Band bottom of a hexagonal array of quantum dots with space group P3̄m1

A particle in the infinite continuum has H = −∇²/(4π²) + V. The cell is spanned by two unit vectors 120° apart and a perpendicular one of length 1. With centres in fractional coordinates, V = −5 in balls of radius 0.23 centred at (1/3, 2/3, 0.2) and (2/3, 1/3, 0.8); and V = 0 elsewhere. Bound its least energy E₀.

Bounds are rounded outwards (lower ones down, upper ones up), and each term in a sum's upper bound is rounded up. Percentage widths come from the printed numbers.

The balls fill f = 2×(4π/3)×0.23³/(√3/2) ≈ 0.1177 of the cell. So ⟨V⟩ ≈ −0.5885, its variance is σ² ≈ 2.596, and −5 ≤ E₀ ≤ −0.58. Wave vectors are listed in the reciprocal basis, so exp(2πi G·r) is periodic for integers G = (h, j, l), and |G|² = (4/3)[h² + hj + j² + 0.75l²]. The ground state is periodic, and every wave but the constant has kinetic energy t = |G|² ≥ 1. Temple's bound fails, since 1 − 5 doesn't exceed ⟨V⟩. Capping all those t at 1 lowers H to 1 + V minus the projector on the constant. So E is a lower bound if 1 + V − E is positive, with harmonic mean at least 1. At E = −4.15 that mean is 1/(0.1177/0.15 + 0.8823/5.15) ≈ 1.046.

The Fourier coefficients are V(G) = V f F S, where F = 3(sin x − x cos x)/x³ at x = 2π|G| × radius, and S is the mean of exp(−2πi G·r) over the centres. Let w sum |V(G)|² over a set of equivalent G, so that by Parseval the w total σ². Off the constant, H ≥ t − 5, so by the Schur complement any E below −4 with Σ w/(t − 5 − E) ≤ ⟨V⟩ − E is a lower bound. Try E = −4.03, with F and w calculated from unrounded values:

G | count | t | x | F | S | w | w/(t − 0.97) ≤
(0, 0, 1) | 2 | 1 | 1.45 | 0.806 | 0.309 | 0.04298 | 1.433
(1, 0, 0) | 6 | 4/3 | 1.67 | 0.748 | −0.5 | 0.2905 | 0.800
(1, 0, 1) | 6 | 7/3 | 2.21 | 0.590 | −0.978 | 0.6927 | 0.509
(0, 1, 1) | 6 | 7/3 | 2.21 | 0.590 | 0.669 | 0.3242 | 0.238
(1, 1, 0) | 6 | 4 | 2.89 | 0.379 | 1 | 0.2981 | 0.099
(0, 0, 2) | 2 | 4 | 2.89 | 0.379 | −0.809 | 0.0650 | 0.022
(1, 1, 1) | 12 | 5 | 3.23 | 0.278 | 0.309 | 0.0307 | 0.008
(2, 0, 0) | 6 | 16/3 | 3.34 | 0.248 | −0.5 | 0.0321 | 0.008
(1, 0, 2) | 6 | 16/3 | 3.34 | 0.248 | −0.105 | 0.00140 | 0.001
(0, 1, 2) | 6 | 16/3 | 3.34 | 0.248 | 0.914 | 0.107 | 0.025

The remaining 0.711, or 27% of σ², has t ≥ 19/3 and adds at most 0.133. The total, 3.276, is under ⟨V⟩ − E ≥ 3.441, so E₀ ≥ −4.03, which beats −4.15.

In real space, cut out a ball of radius 0.351 around each dot, with a free (Neumann) wall, which can only lower the energy. These don't overlap, and H ≥ 0 between them. At E = −2.63 the radial solution sin(qr)/r has q ≈ 9.673, no node, and u′/u ≈ −11.76 at r = 0.23. The outer solution, with decay rate 10.19 and no slope at the wall, has the lower value −11.87 there. Joined, they make a positive u with Hu ≥ Eu, so E₀ ≥ −2.63, which is better than −4.03.

Now keep all waves below t = Λ, and write [g] for a function's matrix in them. Schur's bound subtracts ([V²] − [V]²)/(Λ − 5 − E) from [V]. Capping the kinetic energy at Λ replaces [V] by [1/(Λ + V − E)]⁻¹ − Λ + E, since a positive g is at least [1/g]⁻¹. Either way, E is a lower bound if t plus that matrix has no eigenvalue below E.

waves | Λ | Ritz (upper) | Schur | capped | width/(⟨V⟩ − E₀) | time
1 | 1 | −0.58 | −4.65 | −4.15 | 194% | 3 ms
21 | 4 | −1.66 | −3.73 | −2.81 | 63% | 4 ms
59 | 19/3 | −2.22 | −2.93 | −2.61 | 21% | 7 ms
145 | 12 | −2.401 | −2.529 | −2.502 | 5.5% | 26 ms
405 | 25 | −2.421 | −2.460 | −2.455 | 1.8% | 0.2 s
1057 | 44 | −2.428 | −2.444 | −2.442 | 0.76% | 2.7 s

So −2.442 ≤ E₀ ≤ −2.428. The table's percentages take ⟨V⟩ − E₀ as 1.8395. From 145 waves on, the width falls about as Λ^−1.5. The Ritz state has kinetic energy 1.6, and 81% of its weight in the balls, which fill 12%.

Second-order perturbation theory has Σw/t ≈ 0.043 + 0.218 + 0.297 + 0.139 + 0.075 + 0.016 + 0.006 + 0.006 + 0.0003 + 0.020, plus at most 0.113. Its energy, in [−1.53, −1.40], is provably too high.

At other strengths:

V scaled by | ⟨V⟩ | capped, one wave | E₀ from 405 waves
−1 | 0.59 | 0.09 | [0.231, 0.237]
0.25 | −0.15 | −0.53 | [−0.223, −0.221]
1 | −0.59 | −4.15 | [−2.455, −2.421]
4 | −2.35 | −19.13 | [−16.60, −16.39]